Bounds from concavity in the Hubbard model on a chain with hexagons and four sites per cell at n = 1

Spin-½ electrons move on an infinite one-dimensional lattice with sites A, B, C and D in each cell. Each cell's bonds, with the far end's cell offset in brackets, are of four types:
  α: A–B
  β: B–C
  γ: C–D
  δ: A–C(1), C–A(1)
Coordination numbers are 3 for A, 2 for B, 4 for C, and 1 for D.

  H = −Σ_bonds t T_ij + Σ_sites (U/2) q_i²,

with T_ij = Σ_σ (c†_iσ c_jσ + h.c.) and q_i = n_i − 1. Here t = 1 and U = 8. There is n = 1 electron per site, and e is the ground-state energy per site. What do energy bounds at other values of U prove about w = ⟨∂H/∂U⟩ per site, in any ground state at U = 8?

Bounds on e and w are rounded outwards (lower ones down, upper ones up). Gaps come from the printed numbers.

Here w = 0.125⟨q_i² on A⟩ + 0.125⟨q_i² on B⟩ + 0.125⟨q_i² on C⟩ + 0.125⟨q_i² on D⟩, averaged over equivalent terms. The ground state at U = 8 is a trial state at any other U, so e(U) ≤ e(8) + (U − 8)w. A lower bound at a larger U therefore limits w from below, and one at a smaller U from above.

Lower bounds come from Anderson's argument. In a symmetry-averaged state equivalent terms have equal means, so one cell of H has the same mean as any cluster operator h with the same total coefficient for each type of term. That mean is at least the lowest level of h over all particle numbers, or the sum of these if several clusters share h. The coefficients are optimized on the sites A0 B0 C0 D0 (I) and C0 A1 B1 C2 (II), and then on A0 B0 C0 D0 A1 B1 C1 D1, in 4 s a point. Sites are named by position, so B1 is site B of cell 1. Upper bounds are from matrix-product states of bond dimension up to 56. The gap between the two is given relative to the energy that the upper bound gains over uncorrelated sites, filled at random so as to minimize just the on-site terms. These have energy 0.

At U = 8, with sites numbered from 1 as listed, the coefficients on four sites round to
  h on I = −0.41 T_12 − T_23 − T_34 − 0.1 q_1² + 3.99 q_2² + 2.02 q_3² + 4 q_4².
  h on II = −0.59 T_23 − 2(T_12 + T_24)/2 + 4.1 q_2² + 0.01 q_3² + 1.98(q_1² + q_4²)/2.
With 0, 1, 2, … electrons the lowest levels are about 9.91, 5.16, 0.98, −1.045, −1.046, −1.045, 0.98, 5.16, 9.91 on I; 6.09, 1.38, −0.49, −1.21, −1.265, −1.21, −0.49, 1.38, 6.09 on II. The proved minima give e ≥ [−1.0460 − 1.2647]/4 ≥ −0.578.

At U = 16, the coefficients on four sites round to
  h on I = −0.42 T_12 − T_23 − T_34 − 0.05 q_1² + 8.03 q_2² + 4.08 q_3² + 8 q_4².
  h on II = −0.58 T_23 − 2(T_12 + T_24)/2 + 8.05 q_2² − 0.03 q_3² + 3.92(q_1² + q_4²)/2.
The levels are about 20.06, 11.58, 3.52, −0.555, −0.554, −0.555, 3.52, 11.58, 20.06 on I; 11.94, 3.54, 1.03, −0.678, −0.677, −0.678, 1.03, 3.54, 11.94 on II. The proved minima give e ≥ [−0.5550 − 0.6783]/4 ≥ −0.309. A separate certificate, not shown, has less rounded coefficients, and its own minima over all particle numbers give −0.308.

The table's other lower bounds, including all those on 8 sites, come from separate certificates that are not shown. Unless stated otherwise, what follows uses the better lower bound in each row.
U | lower bound, 4 sites | lower bound, 8 sites | upper bound | gap
0 | −1.574 | −1.533 | – | –
2 | −1.178 | −1.131 | – | –
4 | −0.910 | −0.860 | −0.639 | 35%
6 | −0.717 | −0.676 | – | –
8 | −0.578 | −0.550 | −0.367 | 50%
12 | −0.406 | −0.394 | – | –
16 | −0.308 | −0.305 | −0.191 | 60%
24 | −0.207 | −0.208 | – | –
32 | −0.155 | −0.158 | – | –

The chords from U = 8 are:
  to 0: w ≤ (−0.367 + 1.533)/8 ≤ 0.146
  to 2: w ≤ (−0.367 + 1.131)/6 ≤ 0.128
  to 4: w ≤ (−0.367 + 0.860)/4 ≤ 0.124
  to 6: w ≤ (−0.367 + 0.676)/2 ≤ 0.155
  to 12: w ≥ (−0.394 + 0.367)/4 ≥ −0.007
  to 16: w ≥ (−0.305 + 0.367)/8 ≥ 0.007
  to 24: w ≥ (−0.207 + 0.367)/16 ≥ 0.010
  to 32: w ≥ (−0.155 + 0.367)/24 ≥ 0.008
So 0.010 ≤ w ≤ 0.124, from U = 24 and 4. The trial state has 0.041 (uncertified). With four sites the range is 0.010 to 0.136. The short chord to 12 is not the best, and over so small a step the gap 0.183 amounts to 0.046 in w.

At U = 4 the best chords go to 12 and 0: w ≥ (−0.394 + 0.639)/8 ≥ 0.030 and w ≤ (−0.639 + 1.533)/4 ≤ 0.224, against 0.107 in the trial state.
At U = 16 the best chords go to 32 and 8: w ≥ (−0.155 + 0.191)/16 ≥ 0.002 and w ≤ (−0.191 + 0.550)/8 ≤ 0.045, against 0.012 in the trial state.
These two ranges overlap, so they do not prove that w changes at all. Concavity also fills in the table: e(10) is at least the average of −0.550 and −0.394, so at least −0.472, and at most −0.367 + 2 × (0.124) ≤ −0.119.